Weighted Anderson clusters for the spin-(½, 1) Heisenberg ladder with second-neighbour leg bonds

Each cell n ∈ ℤ has spins aₙ and bₙ of lengths ½ and 1 (ħ = 1), and

H = Σₙ [aₙ·aₙ₊₁ + bₙ·bₙ₊₁ + aₙ·bₙ + 2 (aₙ·aₙ₊₂ + bₙ·bₙ₊₂)].

Bound the ground-state energy per cell, e, by sharing each coupling among its copies in a finite cluster, equally and then optimally.

Gaps come from the printed, rounded bounds.

If the translates of K add up to H, then e is at least K's lowest level. All bounds are verified and rounded outwards. On the consecutive sites a₁, b₁, a₂, b₂, a₃, b₃ (written a₁…b₃), equal shares give

K = (1/2) (a₁·a₂ + a₂·a₃ + b₁·b₂ + b₂·b₃) + (1/3) (a₁·b₁ + a₂·b₂ + a₃·b₃) + 2 (a₁·a₃ + b₁·b₃).

The sectors of K begin at −5.897 for total spin ½ (13 multiplets), −5.394 for 3/2 (17), −3.262 for 5/2 (12), −0.443 for 7/2 (5) and 4.25 for 9/2 (1). So e ≥ −5.897.

The lowest multiplet has ⟨a₁·b₁⟩ = −0.20, ⟨a₂·b₂⟩ = −1.00 and ⟨a₃·b₃⟩ = −0.20. To first order, moving part of a positive coupling to a copy with a higher mean raises the level. Optimizing and rounding gives

K = 0.5 a₁·a₂ + 0.5 a₂·a₃ + 0.5 b₁·b₂ + 0.5 b₂·b₃ + 0.5 a₁·b₁ + 0.5 a₃·b₃ + 2 a₁·a₃ + 2 b₁·b₃.

The sectors of K begin at −5.647 for total spin ½, −5.640 for 3/2, −3.565 for 5/2, −0.561 for 7/2 and 4.25 for 9/2. So e ≥ −5.647. This cluster's −5.644 in the table below uses the shares before rounding.

Matrix-product states of bond dimension χ give e ≤ −3.354 (χ = 2), −3.681 (χ = 4), −3.873 (χ = 8), −3.974 (χ = 16), −4.024 (χ = 32) and −4.040 (χ = 48). For 7 of the 11 clusters tried, picked by their results, the table has the lower bound with equal shares, that level's total spin, and the bound with optimized shares. A gap is the distance to −4.040 as a fraction of |e| ≈ 4.040.

cluster | spins | states | equal shares | total spin | gap | optimized | gap | time
a₁…b₃ | 6 | 216 | −5.897 | ½ | 46% | −5.644 | 40% | 0.03 s
b₁…b₄ | 7 | 648 | −5.741 | ½ | 42% | −5.642 | 40% | 0.09 s
b₁…a₅ | 8 | 1296 | −5.755 | 0 | 42% | −5.641 | 40% | 0.3 s
a₁…a₅ | 9 | 2592 | −5.436 | ½ | 35% | −5.179 | 28% | 0.4 s
b₁…b₅ | 9 | 3888 | −5.071 | 1 | 26% | −4.734 | 17% | 0.8 s
a₁…b₅ | 10 | 7776 | −4.918 | ½ | 22% | −4.417 | 9.3% | 2 s
a₁…a₆ | 11 | 15552 | −4.780 | 1 | 18% | −4.412 | 9.2% | 6 s

So −4.412 ≤ e ≤ −4.040. The lower bound comes from the row a₁…a₆, by a separate certificate that is not printed. Optimized, b₁…b₅ already beats the −4.780 of eleven spins with equal shares. On a₁…a₅ optimizing gains 0.257. With the rest kept equal, reweighting aₙ·aₙ₊₁, bₙ·bₙ₊₁ and aₙ·bₙ alone recovers 41% of the unrounded gain; aₙ·aₙ₊₂ and bₙ·bₙ₊₂ alone, 47% (separate gains need not add up).

On a₁…a₆, the rounded shares below, listed from left to right, prove e ≥ −4.413. This cluster's −4.412 in the table above uses the shares before rounding. At the optimum, some state of the lowest level gives all copies of a term one mean. The means are uncertified.

term | copies' means at equal shares | new shares | common mean at the optimum | trial state
aₙ·aₙ₊₁ | −0.18, 0.09, −0.09, 0.06, −0.18 | 0.14, 0.26, 0.31, 0.24, 0.05 | −0.032 | −0.026
bₙ·bₙ₊₁ | −0.37, 0.08, −0.13, −0.06 | 0.19, 0.3, 0.31, 0.2 | −0.154 | −0.084
aₙ·bₙ | −0.62, −0.37, −0.38, −0.33, −0.64 | −0.08, −0.01, 1.04, 0.13, −0.08 | −0.538 | −0.536
aₙ·aₙ₊₂ | −0.46, −0.50, −0.46, −0.43 | 0.79, 0.21, 0.78, 0.22 | −0.437 | −0.385
bₙ·bₙ₊₂ | −1.43, −1.89, −1.48 | 0.99, 0.02, 0.99 | −1.407 | −1.312

Periodic rings have the uncertified energies per cell −3.2646 for 5 cells (above [−4.412, −4.040]) and −3.3659 for 6 (above).

With coupling J on aₙ·aₙ₊₂ and bₙ·bₙ₊₂, the cluster a₁…b₃ has these rounded best shares. The upper bounds use χ ≤ 16.

J | equal-share bound | shares of aₙ·aₙ₊₁ | bₙ·bₙ₊₁ | aₙ·bₙ | e ≥ | e ≤
0.5 | −2.252 | 0.5, 0.5 | 0.5, 0.5 | 1/3, 1/3, 1/3 | −2.252 | −2.001
1 | −3.247 | 0.5, 0.5 | 0.5, 0.5 | 0.5, 0, 0.5 | −3.120 | −2.401
3 | −8.624 | 0.5, 0.5 | 0.5, 0.5 | 0.5, 0, 0.5 | −8.342 | −5.677
4 | −11.363 | 0.5, 0.5 | 0.5, 0.5 | 0.5, 0, 0.5 | −11.068 | −7.414